A sum of squares for two coupled anharmonic coordinates

(a) A particle in two dimensions has H = −∇² + V with V = 2x²y² − x²y + 9x² + 2y² (ħ²/2m = 1). E₀ is its lowest energy. Enclose E₀ between a sum of squares and a Gaussian.
(b) As in (a), with V = 2x²y² − 2x²y + 9x² + 2y².
(c) As in (a), with V = 2x²y² − 4x²y + 9x² + 2y².

Bounds are rounded outwards (lower ones down, upper ones up). Gaps and percentages come from the rounded numbers as printed.

(a) For any real vector field W, H = ΣAᵢ†Aᵢ + U with Aᵢ = ∂ᵢ + Wᵢ and U = V + div W − |W|². So E₀ ≥ min U.

W = (4x/3, 4y/3) has div W = 8/3 and |W|² = 16x²/9 + 16y²/9, so
  U = 2x²y² − x²y + 65x²/9 + 2y²/9 + 8/3
    = 2(xy − x/4)² + 511x²/72 + 2y²/9 + 8/3
and E₀ ≥ 8/3 > 2.666.

Upper bound. Let ψ² be Gaussian with variances (α, β) and mean (0, y₀), so that its kinetic energy is 1/(4α) + 1/(4β). Here ⟨V⟩ = 2y₀²α + 2αβ − y₀α + 9α + 2y₀² + 2β. With α = 1/6, β = 1/3 and y₀ = 0, E₀ ≤ (3/2 + 3/4) + (1/9 + 3/2 + 2/3) = 163/36 < 4.528.

So 2.666 ≤ E₀ ≤ 4.528, a gap of 41% of the zero-point energy. Numerically (uncertified) E₀ ≈ 4.5198. On the same scale the lower bound misses it by 41%, and the upper by 0.18%.

(b) W = (4x/3, 4y/3) has div W = 8/3 and |W|² = 16x²/9 + 16y²/9, so
  U = 2x²y² − 2x²y + 65x²/9 + 2y²/9 + 8/3
    = 2(xy − x/2)² + 121x²/18 + 2y²/9 + 8/3
and E₀ ≥ 8/3 > 2.666.

W = (291x/100, 141y/100) has div W = 108/25 and |W|² = 84681x²/10000 + 19881y²/10000, so
  U = 2x²y² − 2x²y + 5319x²/10000 + 119y²/10000 + 108/25
    = 2(xy − x/2)² + 319x²/10000 + 119y²/10000 + 108/25
and E₀ ≥ 108/25 = 4.32.

Upper bound. Here ⟨V⟩ = 2y₀²α + 2αβ − 2y₀α + 9α + 2y₀² + 2β. With α = 1/6, β = 1/3 and y₀ = 0, E₀ ≤ (3/2 + 3/4) + (1/9 + 3/2 + 2/3) = 163/36 < 4.528.

So 4.320 ≤ E₀ ≤ 4.528, a gap of 4.6% of the zero-point energy. Numerically (uncertified) E₀ ≈ 4.5091. On the same scale the lower bounds 2.666 and 4.320 miss it by 41% and 4.2%, and the upper by 0.42%.

(c) W = (4x/3, 4y/3) has div W = 8/3 and |W|² = 16x²/9 + 16y²/9, so
  U = 2x²y² − 4x²y + 65x²/9 + 2y²/9 + 8/3
    = 2(xy − x)² + 47x²/9 + 2y²/9 + 8/3
and E₀ ≥ 8/3 > 2.666.

W = (66x/25, 7y/5) has div W = 101/25 and |W|² = 4356x²/625 + 49y²/25, so
  U = 2x²y² − 4x²y + 1269x²/625 + y²/25 + 101/25
    = 2(xy − x)² + 19x²/625 + y²/25 + 101/25
and E₀ ≥ 101/25 = 4.04.

Upper bound. Here ⟨V⟩ = 2y₀²α + 2αβ − 4y₀α + 9α + 2y₀² + 2β. With α = 1/6, β = 1/3 and y₀ = 1/6, E₀ ≤ (3/2 + 3/4) + (13/108 − 1/9 + 3/2 + 13/18) = 121/27 < 4.482.

So 4.040 ≤ E₀ ≤ 4.482, a gap of 9.9% of the zero-point energy. Numerically (uncertified) E₀ ≈ 4.4647. On the same scale the lower bounds 2.666 and 4.040 miss it by 40% and 9.5%, and the upper by 0.39%.